The ground-state spin of Fe₆Mn as a ring of 7

Sites 1…6 are Fe³⁺ (s = 5/2); site 7 is Mn²⁺ (s = 5/2). H = Σ J Sᵢ·Sⱼ over 7 bonds (model values, cm⁻¹):
J = 20 on 1–2, 2–3, 3–4, 4–5, 5–6
J = 10 on 1–7, 6–7
Without diagonalizing, which total spin from 1/2 to 35/2 has the least energy E(S)? M is the total Sᶻ.

Bounds are rounded outwards (lower ones down, upper ones up) unless marked “about”. Differences and the percentage come from the printed bounds.

Lieb–Mattis fails on the loop 1–2–3–4–5–6–7–1, with its 7 antiferromagnetic bonds. A best collinear state turns 2, 4, 6 down and frustrates 1–7, for an energy −750 + 2×62.5 = −625 and |M| = 5/2.

S(A) sums the spins on the sites A, and a ⊗ b → c gives the sizes of two spins and of their sum. In a coupled state Sᵢ acts as gᵢS(A) (projection theorem), with g = 1 at first. Joining A to B adds the energy K times the product S(A)·S(B), where K = Σ J gᵢgⱼ over the bonds between them:
  Align S(1,3) to 5: g = 1/2.
  Align S(4,6) to 5: g = 1/2.
  S(4,6) with S₅, 5 ⊗ 5/2 → 5/2: product (8.75 − 30 − 8.75)/2 = −15, K = 2×20×(1/2) = 20, energy −300; g scales by (30 − 15)/8.75 = 12/7 and −5/7.
  S(1,3) with S₂, 5 ⊗ 5/2 → 5/2: product (8.75 − 30 − 8.75)/2 = −15, K = 2×20×(1/2) = 20, energy −300; g scales by (30 − 15)/8.75 = 12/7 and −5/7.
  S(1,2,3) with S(4,5,6), 5/2 ⊗ 5/2 → 2: product (6 − 8.75 − 8.75)/2 = −5.75, K = 20×(6/7)×(6/7) = 720/49, energy −4140/49; g scales by 1/2 and 1/2.
  S(1…6) with S₇, 2 ⊗ 5/2 → 1/2: product (0.75 − 6 − 8.75)/2 = −7, K = 2×10×(3/7) = 60/7, energy −60.
So min E ≤ −2×300 − 4140/49 − 60 = −36480/49, with S = 1/2. A matrix-product state certifies E(1/2) ≤ −816.84. Any sector with a lower bound above that is out.

Split H − 80M into solvable pieces, whose minima add up to a lower bound. M′ is a piece's own M:
  20 S₁·S₂ − 40M′ is least at 5/2 ⊗ 5/2 → 1: 20×(−7.75) − 40×1 = −195; likewise S₅·S₆
  10 S₁·S₇ − 40M′ is least at 5/2 ⊗ 5/2 → 3: 10×(−2.75) − 40×3 = −147.5; likewise S₆·S₇
  20 S₂·S₃ − 40M′ is least at 5/2 ⊗ 5/2 → 1: 20×(−7.75) − 40×1 = −195; likewise S₄·S₅
  20 S₃·S₄ − 40M′ is least at 5/2 ⊗ 5/2 → 1: 20×(−7.75) − 40×1 = −195
The pieces' fields total 2×40 = 80 on every site. The sum is −2×195 − 2×147.5 − 2×195 − 195 = −1270, so at M = S, E(S) ≥ −1270 + 80S. That reaches −816.84 at S ≈ 5.66, and excludes S ≥ 13/2.

A moment bound minimizes ⟨H⟩ requiring only ⟨O†O⟩ ≥ 0 for spin polynomials O of a given degree (at degree 3, scalars and vectors on connected sites), and that S² acts as S(S+1) in the moments used. Optimality adds two facts about a sector's lowest state: ⟨[H, Sᵢ·Sⱼ×Sₖ]⟩ = 0, and ⟨[O, [H, O]]⟩ ≥ 0 for O = Σ c Sᵢ·Sⱼ. Certified bounds on E(S) (costs are for S = 1/2), with a dash where one wasn't run:
S | multiplets | degree 1 (12 moments, <0.1 s) ≥ | degree 2 (135, 0.2 s) ≥ | + optimality (135, 0.3 s) ≥ | + degree 3 (364, 0.6 s) ≥ | trial ≤
1/2 | 1050 | −954.91 | −820.59 | −820.21 | −817.62 | −816.84
3/2 | 1974 | −942.54 | −809.39 | −808.83 | −805.73 | −801.31
5/2 | 2666 | −921.80 | −789.50 | – | – | –
7/2 | 3060 | −892.73 | −761.16 | – | – | –
9/2 | 3150 | −855.28 | −723.85 | – | – | –
11/2 | 2975 | −809.41 | −677.12 | – | – | –
The spins not listed are already excluded.

Degree 1 removes S = 11/2; degree 2 removes S = 3/2 to 9/2. E(1/2) is enclosed to 0.78 cm⁻¹ (0.095% of 816.84). So the ground state has S = 1/2, and not the collinear 5/2. The lowest level of another spin lies between −805.73 + 816.84 = 11.11 and −801.31 + 817.62 = 16.31 cm⁻¹ higher. In H − hM, no higher spin crosses before h = 11.11 cm⁻¹, about 12 T at g = 2 (0.9337 cm⁻¹ per tesla).

Uncertified, symmetrized ⟨Sᵢ·Sⱼ⟩ at S = 1/2 in the last relaxation (trial state in brackets), for one bond of each symmetry class: −7.27 (−7.28) on 1–2, −5.75 (−5.72) on 1–7, −6.73 (−6.72) on 2–3, −7.12 (−7.12) on 3–4.